Three lower bounds compared for a well between two plateaus

(a) A particle on the line has H = −d²/dx² + V with V = −2 tanh³x + 12 tanh²x + (1/2) tanh x (ħ²/2m = 1). E₀ is its lowest energy. Bound E₀ by a solvable potential, by a factorization and by Temple's inequality.
(b) As in (a), with V = −4 tanh³x + 12 tanh²x + (1/2) tanh x.

Bounds are rounded outwards (lower ones down, upper ones up), and energy variances are rounded up. Gaps, percentages and ratios of misses come from the rounded numbers as printed.

(a) Put t = tanh x ∈ (−1, 1), so that t′ = 1 − t² and V = −2t³ + 12t² + t/2, which tends to 27/2 on the left and 21/2 on the right.

The Rosen–Morse potential V₀ = 165t²/16 has levels eₙ = 165/16 − (11/4 − n)² while 11/4 − n > 0, and a continuum from 165/16. Since
  V − V₀ + 1/30 = −2t³ + 27t²/16 + t/2 + 1/30 = (t + 1/8)²(17/8 − 2t) + t²/16 + 1/7680 ≥ 0
min–max gives E₀ ≥ 11/4 − 1/30 = 163/60.

For real W(x), integrating ‖ψ′ + Wψ‖² by parts gives H = A†A + U, with A = d/dx + W and U = V + W′ − W². As A†A ≥ 0, E₀ ≥ inf U, and a number lies under U if the difference can be written with no negative term. With W = bt² + at, U = −b²t⁴ − (2ab + 2b + 2)t³ + (−a² − a + 12)t² + (2b + 1/2)t + a, and inf U is largest near a = 2.99 and b = −0.251. For W = 299t/100 − t²/4,
  W′ = t³/2 − 299t²/100 − t/2 + 299/100 and W² = t⁴/16 − 299t³/200 + 89401t²/10000
  U = −t⁴/16 − t³/200 + 699t²/10000 + 299/100
  U − 299/100 = −t⁴/16 − t³/200 + 699t²/10000 = t²(1 − t)(t/16 + 27/400) + 3t²/1250 ≥ 0
so E₀ ≥ 299/100 = 2.99.

Let E₁ be the bottom of the rest of the spectrum. The Rosen–Morse potential V₀ = 165t²/16 has levels eₙ = 165/16 − (11/4 − n)² while 11/4 − n > 0, and a continuum from 165/16. Since
  V − V₀ + 1/8 = −2t³ + 27t²/16 + t/2 + 1/8 = (t + 1/8)²(35/16 − 2t) + (93/1024 − t/64) ≥ 0
min–max gives E₁ ≥ 29/4 − 1/8 = 57/8. If E₁ ≥ ρ, then (H − E₀)(H − ρ) ≥ 0, so a state of mean energy η < ρ and variance σ² gives Temple's bounds η − σ²/(ρ − η) ≤ E₀ ≤ η.

For ψ = φ = sech³x, (H − 3)ψ = (t/2 − 2t³)φ. Averaging over the normalized φ², (n + 6)⟨tⁿ⁺¹⟩ = n⟨tⁿ⁻¹⟩, so ⟨t⟩ = 0, ⟨t²⟩ = 1/7, ⟨t³⟩ = 0, ⟨t⁴⟩ = 1/21 and ⟨t⁶⟩ = 5/231. Then
  (ψ, (H − 3)ψ) = ⟨−2t³ + t/2⟩ = 0
  ‖(H − 3)ψ‖² = ⟨4t⁶ − 2t⁴ + t²/4⟩ = 20/231 − 2/21 + 1/28 = 25/924
so η = 3 and σ² = 25/924. Thus E₀ ≥ 3 − (25/924)/(57/8 − 3) = 22819/7623 > 2.9934.

So 2.9934 ≤ E₀ ≤ 3.0000, a gap of 0.22% of the zero-point energy (3.00). Numerically (uncertified) E₀ ≈ 2.99700. On the same scale the lower bounds 2.7166, 2.9900 and 2.9934 miss it by 9.3%, 0.23% and 0.12%, and the upper by 0.10%. Here Temple's inequality comes 0.007/0.0036 ≈ 1.9 times closer than the factorization.

(b) Put t = tanh x ∈ (−1, 1), so that t′ = 1 − t² and V = −4t³ + 12t² + t/2, which tends to 31/2 on the left and 17/2 on the right.

The Rosen–Morse potential V₀ = 35t²/4 − 5t/8 has levels eₙ = 35/4 − (5/2 − n)² − (25/256)/(5/2 − n)² while 5/2 − n > √5/4, and a continuum from 65/8. Since
  V − V₀ + 1/8 = −4t³ + 13t²/4 + 9t/8 + 1/8 = (t + 1/8)²(183/44 − 4t) + (1/11)(t + 13/16)² ≥ 0
min–max gives E₀ ≥ 159/64 − 1/8 = 151/64.

With W = kt² + bt + a, U = −k²t⁴ − (2bk + 2k + 4)t³ + (−2ak − b² − b + 12)t² + (−2ab + 2k + 1/2)t + b − a², and inf U is largest near a = −0.0855, b = 2.95 and k = −0.508. For W = −t²/2 + 59t/20 − 3/32,
  W′ = t³ − 59t²/20 − t + 59/20 and W² = t⁴/4 − 59t³/20 + 7037t²/800 − 177t/320 + 9/1024
  U = −t⁴/4 − t³/20 + 203t²/800 + 17t/320 + 15059/5120
  U − 47/16 = (t + 1/10)²[(1/4)(t + 1)(1 − t) + 7/1312] + (3/3280)(t + 9/8)² ≥ 0
so E₀ ≥ 47/16 = 2.9375.

The Rosen–Morse potential V₀ = 88t²/9 − 8t/9 has levels eₙ = 88/9 − (8/3 − n)² − (16/81)/(8/3 − n)² while 8/3 − n > 2/3, and a continuum from 80/9. Since
  V − V₀ + 2/5 = −4t³ + 20t²/9 + 25t/18 + 2/5 = (1 − t)[4(t + 2/9)² + 31/162] + 1/90 ≥ 0
min–max gives E₁ ≥ 1559/225 − 2/5 = 1469/225 > 13/2.

For ψ = φ = e^(x/8) sech³x, (H − 191/64)ψ = (5t/4 − 4t³)φ. Averaging over the normalized φ², (n + 6)⟨tⁿ⁺¹⟩ = n⟨tⁿ⁻¹⟩ + (1/4)⟨tⁿ⟩, so ⟨t⟩ = 1/24, ⟨t²⟩ = 97/672, ⟨t³⟩ = 107/7168, ⟨t⁴⟩ = 1789/36864 and ⟨t⁶⟩ = 20389/917504. Then
  (ψ, (H − 191/64)ψ) = ⟨−4t³ + 5t/4⟩ = −107/1792 + 5/96 = −41/5376
  ‖(H − 191/64)ψ‖² = ⟨16t⁶ − 10t⁴ + 25t²/16⟩ = 20389/57344 − 8945/18432 + 2425/10752 = 7063/73728
so η = 191/64 − 41/5376 = 16003/5376 and σ² = 7063/73728 − (41/5376)² < 0.0958. Thus E₀ ≥ 16003/5376 − 0.0958/(13/2 − 16003/5376) > 2.9495.

So 2.9495 ≤ E₀ ≤ 2.9768, a gap of 0.92% of the zero-point energy (2.97). Numerically (uncertified) E₀ ≈ 2.96784. On the same scale the lower bounds 2.3593, 2.9375 and 2.9495 miss it by 20%, 1.0% and 0.62%, and the upper by 0.30%. Here Temple's inequality comes 0.03034/0.01834 ≈ 1.7 times closer than the factorization.